Band minimum with Rashba spin–orbit coupling and a Zeeman term, in an oblique lattice with plane group p1

A spin-½ particle in the infinite plane has H = p² + 0.8 p₁σy − 0.8 p₂σx + 0.3 σz + V, where p₁ and p₂ are the components of −i∇ along ∇x and across it (on the side of ∇y), and

V = 0.2 C₁ − 0.1 C₂ + 0.2 C₃
C₁ = cos x
C₂ = sin y
C₃ = cos(x − y)

The coordinates are the phases bᵢ·r of the cell's reciprocal basis, so ∇² = ∂x² + 0.5∂x∂y + 1.5∂y², with energies in units of ħ²b₁²/2m. Reciprocal vectors G = (h, j) have integer entries, and |G|² = h² + 0.5hj + 1.5j². Bound its least energy E₁ over all Bloch vectors. Γ is the point k = 0.

Bounds are rounded outwards (lower ones down, upper ones up), and squared distances are rounded up. Percentages come from the printed numbers.

Term by term V ≥ −(0.2×1 + 0.1×1 + 0.2×1) = −0.5, and subdividing the cell proves V ≥ v = −0.441. First bound E₀, the least energy of p² + V, whose eigenfunction is positive and so fully symmetric.

function | t = p² | mean square
f₁ = 1 | 0 | 1
f₂ = cos x | 1 | 1/2
f₃ = cos y | 1.5 | 1/2
f₄ = sin y | 1.5 | 1/2
f₅ = cos(x − y) | 2 | 1/2
f₆ = sin(x − y) | 2 | 1/2
f₇ = sin(x + y) | 3 | 1/2
f₈ = cos 2x | 4 | 1/2
f₉ = cos(2x − y) | 4.5 | 1/2

C₁f₁ = f₂
C₂f₁ = f₄
C₃f₁ = f₅
Vf₁ = 0.2 f₂ − 0.1 f₄ + 0.2 f₅
C₁f₂ = (1/2) f₁ + (1/2) f₈
C₂f₂ = −(1/2) f₆ + (1/2) f₇
C₃f₂ = (1/2) f₃ + (1/2) f₉
Vf₂ = 0.1 f₁ + 0.1 f₃ + 0.05 f₆ − 0.05 f₇ + 0.1 f₈ + 0.1 f₉

Orthogonal to f₁ and f₂, p² + V ≥ t + v ≥ 1 − 0.441 = 0.559. So E = −0.037 is a lower bound if the Schur complement of p² + V − E on f₁ and f₂ is nonnegative. Each other function lowers that by at most the product of its couplings over t + v − E, which leaves [[a, b], [b, c]], with
a = 0.037 − 0.005/1.096 − 0.02/1.596 ≥ 0.0199
c = 0.5185 − 0.005/1.096 − 0.00125/1.596 − 0.00125/2.596 − 0.005/3.596 − 0.005/4.096 ≥ 0.51
b = 0.1
As a > 0 and ac ≥ b², E₀ ≥ −0.037. From above, f₁ + u f₂ has energy (0.2 u + 0.5 u²)/(1 + 0.5 u²), and u = −0.2 gives E₀ ≤ −0.019. More functions give −0.0331 ≤ E₀ ≤ −0.0330.

Without V the least energy is min [p² − √(0.64 p² + 0.09)] = −0.300625, so E₁ ≥ −0.742. Multiplying the minimizing spinor plane wave by that eigenfunction gives E₁ ≤ E₀ − 0.300625 ≤ −0.333. Completing squares, H = (p₁ + 0.4σy)² + (p₂ − 0.4σx)² − 0.32 + 0.3σz + V. A gauge field, even a matrix one, can't bring the kinetic energy below that of the spinor's modulus, so this diamagnetic inequality gives E₁ ≥ E₀ − 0.32 − 0.3 ≥ −0.654. Or give a share s of p² to the spin terms and the rest to V, and add the two parts' least energies. These rows include the best of s = 0.1, 0.2, …, 0.9:

s | spin part ≥ | lattice part ≥ | E₁ ≥
0.5 | −0.391 | −0.065 | −0.456
0.7 | −0.328 | −0.103 | −0.431
0.9 | −0.305 | −0.213 | −0.518

The zone is a polygon with corners (14/23, −10/23), (9/23, 10/23), (9/23, −13/23), (−9/23, 13/23), (−9/23, −10/23) and (−14/23, 10/23). Keep 78 spinor waves, and use H ≥ p² − 0.8 |p| − 0.741 on the rest, with |p| ≥ |G| − max |k|, in a Schur complement at energy 0.6, to get a lower matrix. Cut the domain into cells, and let μ be the lower matrix's least eigenvalue at k, which is at most the lowest band there. For any point c, μ − |k − c|² is concave in k, so its least value at the corners bounds the whole cell. With rounded entries, eight triangles give E₁ ≥ −0.541:

corners | μ there | c | squared distance to c | least difference
(0, 0), (−9/23, −10/23), (−14/23, 10/23) | −0.350, −0.252, −0.264 | (−0.43, 0) | 0.185, 0.277, 0.277 | −0.541
(0, 0), (−9/23, 13/23), (−14/23, 10/23) | −0.350, −0.252, −0.264 | (−0.23, 0.21) | 0.095, 0.187, 0.177 | −0.445
(5/46, 3/46), (−9/23, 13/23), (0, 0) | −0.352, −0.252, −0.350 | (−0.14, 0.24) | 0.086, 0.181, 0.090 | −0.440
(5/46, 3/46), (9/23, 10/23), (−9/23, 13/23) | −0.352, −0.264, −0.252 | (0.01, 0.32) | 0.095, 0.188, 0.203 | −0.455
(14/23, −10/23), (−9/23, −10/23), (0, 0) | −0.252, −0.252, −0.350 | (0.08, −0.34) | 0.268, 0.258, 0.167 | −0.520
(14/23, −10/23), (5/46, 3/46), (0, 0) | −0.252, −0.352, −0.350 | (0.26, −0.16) | 0.187, 0.082, 0.086 | −0.439
(14/23, −10/23), (9/23, −13/23), (−9/23, −10/23) | −0.252, −0.264, −0.252 | (0.11, −0.43) | 0.248, 0.088, 0.253 | −0.505
(14/23, −10/23), (9/23, 10/23), (5/46, 3/46) | −0.252, −0.264, −0.352 | (0.5, 0) | 0.272, 0.272, 0.147 | −0.536

Ritz's value at about (0.189, 0.026), found by the bisection below, gives E₁ ≤ −0.351647. The slack is the distance to the best upper bound, as a share of E₀ − E₁ ≈ 0.319. Now bisect the worst cell repeatedly, each half keeping its parent's bound if that is better. Here the corner values and distances aren't rounded.

method | E₁ ≥ | slack | time
diamagnetic | −0.654 | 95% | –
sharing, s = 0.7 | −0.431 | 25% | –
four triangles | −0.780 | 134% | 23 ms
eight triangles | −0.535 | 57% | 49 ms
30 triangles | −0.395 | 14% | 0.2 s
120 triangles | −0.3565 | 1.5% | 0.8 s
500 triangles | −0.351677 | 0.0094% | 3.8 s

So −0.351677 ≤ E₁ ≤ −0.351647. At Γ the band is at least −0.3499, so the minimum isn't there. The spin terms gain between 1.05 and 1.07 times what they do without V. At other couplings:

spin–orbit terms times | E₀ − E₁ | without V | a near-best k
0.5 | [0.303, 0.304] | 0.300 | (0, 0)
1 | [0.318, 0.319] | 0.301 | (0.19, 0.03)
1.5 | [0.496, 0.497] | 0.423 | (0.39, 0.33)